Ising model on the triangular lattice: how to share the energy among clusters

The infinite triangular lattice consists of the integer points (x, y), with metric R² = x² + xy + y². Each site has a spin σ = ±1, and H = Σ J σᵢσⱼ − Σ h σᵢ, counting each pair once, with couplings labelled by symmetry class.

class | R² | example | pairs per site
1 | 1 | (0,0) to (1,0) | 3
2 | 3 | (0,0) to (1,1) | 3
3 | 4 | (0,0) to (2,0) | 3
5 | 9 | (0,0) to (3,0) | 3

Bound the ground-state energy per site, E₀, for (J₁, J₂, J₃, J₅, h) = (4, 2, 2, 1, 15), (6, 1, −1, 1, 14) and (10, 1, 2, 1, 43).

Lower bounds given as decimals are rounded down. Gaps come from the printed bounds.

With spatial averages M = ⟨σ⟩ and C = ⟨σᵢσⱼ⟩, the energy per site is E = 3J₁C₁ + 3J₂C₂ + 3J₃C₃ + 3J₅C₅ − hM. If a cluster's energy ε averages to E over its symmetry images, then E₀ ≥ min ε. Equal shares divide each coefficient by the number of such terms in the cluster. Optimized shares, from a linear program, move weight between terms that are congruent under the lattice's symmetries. Consistent marginals also allow differences of congruent products that are not in H, which average to zero too. Every bound is checked exactly on all states. The clusters need not be nested, and a site's letter also stands for its value.

sites | cluster | terms in M, C₁, C₂, C₃, C₅ | states up to symmetry
6 | a (1,−1), b (−1,0), c (0,0), d (1,0), e (2,0), f (0,1) | 6, 7, 5, 2, 1 | 30
8 | a (0,−1), b (2,−1), c (−1,0), d (0,0), e (1,0), f (2,0), g (−1,1), k (1,1) | 8, 11, 6, 4, 1 | 88
10 | a (1,−1), b (2,−1), c (0,0), d (1,0), e (2,0), f (0,1), g (1,1), k (2,1), l (0,2), m (1,2) | 10, 19, 11, 8, 1 | 312
13 | a (2,−1), b (0,0), c (1,0), d (2,0), e (3,0), f (0,1), g (1,1), k (2,1), l (−1,2), m (0,2), o (1,2), p (2,2), r (0,3) | 13, 24, 18, 15, 6 | 828

The 6-site cluster can be checked by hand. The table below lists its states up to symmetry, with their sums of the terms in M, C₁, C₂, C₃, C₅, and their energies.
For (4, 2, 2, 1, 15), equal shares for (M, C₁, C₂, C₃, C₅) are (−5/2, 12/7, 6/5, 3, 3), which gives ε₁ ≥ −388/35. Adding (301/232)(a + f) − (179/232)(b + e) − (61/116)(c + d) + (51/2320)(ab + ae + bf + ef) − (51/580)af − (2103/3248)(ac + ad + cf + df) + (1437/1624)(bc + de) + (333/406)cd + (21/464)(abc + ade + bcf + def) − (21/232)(acf + adf), which averages to 0, gives ε₁′ ≥ −216/29.
For (6, 1, −1, 1, 14), equal shares are (−7/3, 18/7, 3/5, −3/2, 3), which gives ε₂ ≥ −1867/105. Adding −(16/15)(a + f) + (32/15)(b + e) − (16/15)(c + d) − (7/10)(ab + ae + bf + ef) + (14/5)af + (157/105)(ac + ad + cf + df) − (57/14)(bc + de) + (227/105)cd, which averages to 0, gives ε₂′ ≥ −167/15.
For (10, 1, 2, 1, 43), equal shares are (−43/6, 30/7, 3/5, 3, 3), which gives ε₃ ≥ −751/21. Adding (20/21)(a + f) + (50/21)(b + e) − (10/3)(c + d) − (7/20)(ab + ae + bf + ef) + (7/5)af − (5/28)(ac + ad + cf + df) + (5/7)cd, which averages to 0, gives ε₃′ ≥ −21.

abcdef | sums of its terms | 70ε₁ | 58ε₁′ | 210ε₂ | 15ε₂′ | 210ε₃ | 7ε₃′
++++++ | 6, 7, 5, 2, 1 | 840 | 696 | 1470 | 105 | −210 | −7
+++++− | 4, 3, −1, 2, 1 | 206 | 186 | −466 | −133 | −1556 | −70
++++−+ | 4, 5, 1, 0, −1 | −226 | −216 | 236 | 117 | −2024 | −91
++++−− | 2, 1, −1, 0, −1 | −524 | −432 | −1196 | −127 | −2866 | −147
+++−++ | 4, −1, 5, 0, 1 | −190 | −144 | −1240 | −89 | −5660 | −147
+++−+− | 2, −1, −1, 0, 1 | −344 | −417 | −1016 | −83 | −3406 | −95
+++−−+ | 2, 1, 1, −2, −1 | −776 | −432 | −314 | −167 | −3874 | −111
+++−−− | 0, 1, −1, −2, −1 | −594 | −432 | 414 | −167 | −1116 | −52
++−+−+ | 2, −3, 1, 2, −1 | −416 | −360 | −3734 | −167 | −4954 | −147
++−+−− | 0, −3, −1, 2, −1 | −234 | −339 | −3006 | −167 | −2196 | −88
++−−++ | 2, −5, 5, −2, 1 | −740 | −396 | −1790 | 1 | −7510 | −147
++−−+− | 0, −1, −1, −2, 1 | −414 | −432 | 594 | 251 | −1656 | 20
++−−−+ | 0, −3, 1, 0, −1 | −486 | 12 | −2124 | −167 | −3204 | −27
++−−−− | −2, 1, −1, 0, −1 | 176 | 249 | 764 | 77 | 3154 | 147
+−++−+ | 2, 3, −3, −2, 1 | −452 | −432 | 1522 | 309 | −1318 | −91
+−++−− | 0, −1, −1, −2, 1 | −414 | −354 | 594 | 59 | −1656 | −140
+−+−−+ | 0, −1, −3, 0, 1 | −162 | 48 | −288 | −65 | −648 | −27
+−+−−− | −2, −1, −1, 0, 1 | 356 | 342 | 944 | −71 | 2614 | 39
+−−−−+ | −2, −1, −3, 2, 1 | 608 | 1116 | 62 | −155 | 3622 | 177
+−−−−− | −4, 3, −1, 2, 1 | 1606 | 1626 | 3454 | 83 | 10484 | 358
−++++− | 2, −1, −3, 2, 1 | −92 | −108 | −1898 | −167 | −2398 | −77
−+++−− | 0, −3, 1, 0, −1 | −486 | −432 | −2124 | −167 | −3204 | −147
−++−+− | 0, −1, −3, 0, 1 | −162 | −432 | −288 | 127 | −648 | 13
−++−−− | −2, 1, 1, −2, −1 | −76 | −174 | 1646 | 37 | 2146 | 63
−+−+−− | −2, −3, 1, 2, −1 | 284 | −60 | −1774 | 37 | 1066 | 27
−+−−+− | −2, 3, −3, −2, 1 | 248 | −168 | 3482 | 705 | 4702 | 243
−+−−−− | −4, 5, 1, 0, −1 | 1174 | 786 | 4156 | 525 | 10016 | 377
−−++−− | −2, −5, 5, −2, 1 | −40 | −60 | 170 | 13 | −1490 | −133
−−+−−− | −4, −1, 5, 0, 1 | 1210 | 894 | 2680 | 127 | 6380 | 161
−−−−−− | −6, 7, 5, 2, 1 | 2940 | 2436 | 7350 | 525 | 17850 | 595

For (4, 2, 2, 1, 15), take σ = −1 only where x − y ≡ 0, 1 mod 5 (5-site cell). Its moments (M, C₁, C₂, C₃, C₅) are (1/5, −1/15, −1/15, −1/3, −1/3), so E₀ ≤ −36/5. The table gives a lowest state of each cluster under equal shares, and its lower bounds. Gaps, in brackets, are relative to the ordering energy (a uniformly random configuration’s energy minus this one’s), 36/5. An entry “same” repeats the bound to its left.

sites | lowest state | equal | optimized | marginals
6 | +++−−+ | −388/35 (54%) | −546/73 (3.9%) | −216/29 (3.4%)
8 | ++++−−−+ | −485/44 (53%) | −96/11 (21%) | −216/25 (20%)
10 | +−−+++−++− | −9.603 (33%) | −1098/149 (2.3%) | −36/5
13 | ++−+−−+++−+−+ | −1559/195 (11%) | −36/5 | same

So E₀ = −36/5. On 6 sites equal shares pick +++−−+, which, averaged over the cluster's symmetries, gives ⟨bc⟩ = 1 but ⟨ac⟩ = 0, although these are congruent. On 6 sites optimized shares still allow ++++−− (24/73), +++−+− (8/73), +++−−+ (20/73), ++−−+− (10/73), +−++−+ (5/73) and −++−+− (6/73), which give ⟨acf⟩ = −9/73 but ⟨abc⟩ = 15/73.

For (6, 1, −1, 1, 14), take σ = −1 only where y ≡ 0 mod 2 (2-site cell). Its moments are (0, −1/3, −1/3, 1, −1/3), so E₀ ≤ −11. Gaps, in brackets, are relative to the ordering energy, 11.

sites | lowest state | equal | optimized | marginals
6 | ++−+−+ | −1867/105 (62%) | −167/15 (1.2%) | same
8 | +++−+−++ | −186/11 (54%) | −167/15 (1.2%) | −11
10 | +++−++−++− | −13.965 (27%) | −11 | same
13 | ++−+−+−+−+−++ | −185/13 (29%) | −11 | same

So E₀ = −11. On 8 sites optimized shares still allow +++−+−++ (2/15), +++−+−−− (2/5), +++−−−−+ (2/15), +−−+++−− (2/15), +−−−+++− (2/15) and −−++++−− (1/15), which give ⟨ak⟩ = −1/3 but ⟨af⟩ = 1/5.

For (10, 1, 2, 1, 43), take σ = −1 only where x − y ≡ 0 mod 3 (3-site √3×√3 cell). Its moments are (1/3, −1/3, 1, −1/3, 1), so E₀ ≤ −61/3. Gaps, in brackets, are relative to the ordering energy, 61/3.

sites | lowest state | equal | optimized | marginals
6 | ++−−++ | −751/21 (76%) | −21 (3.3%) | same
8 | +++−+−++ | −565/22 (26%) | −21 (3.3%) | −61/3
10 | ++++−−+++− | −24.528 (21%) | −61/3 | same
13 | +++−+−++++−++ | −3361/130 (27%) | −61/3 | same

So E₀ = −61/3. On 6 sites equal shares pick ++−−++, which gives ⟨c⟩ = −1 but ⟨a⟩ = 1.

The linear programs for the two largest clusters took 0.3 s on 10 sites and 0.5 s on 13 sites.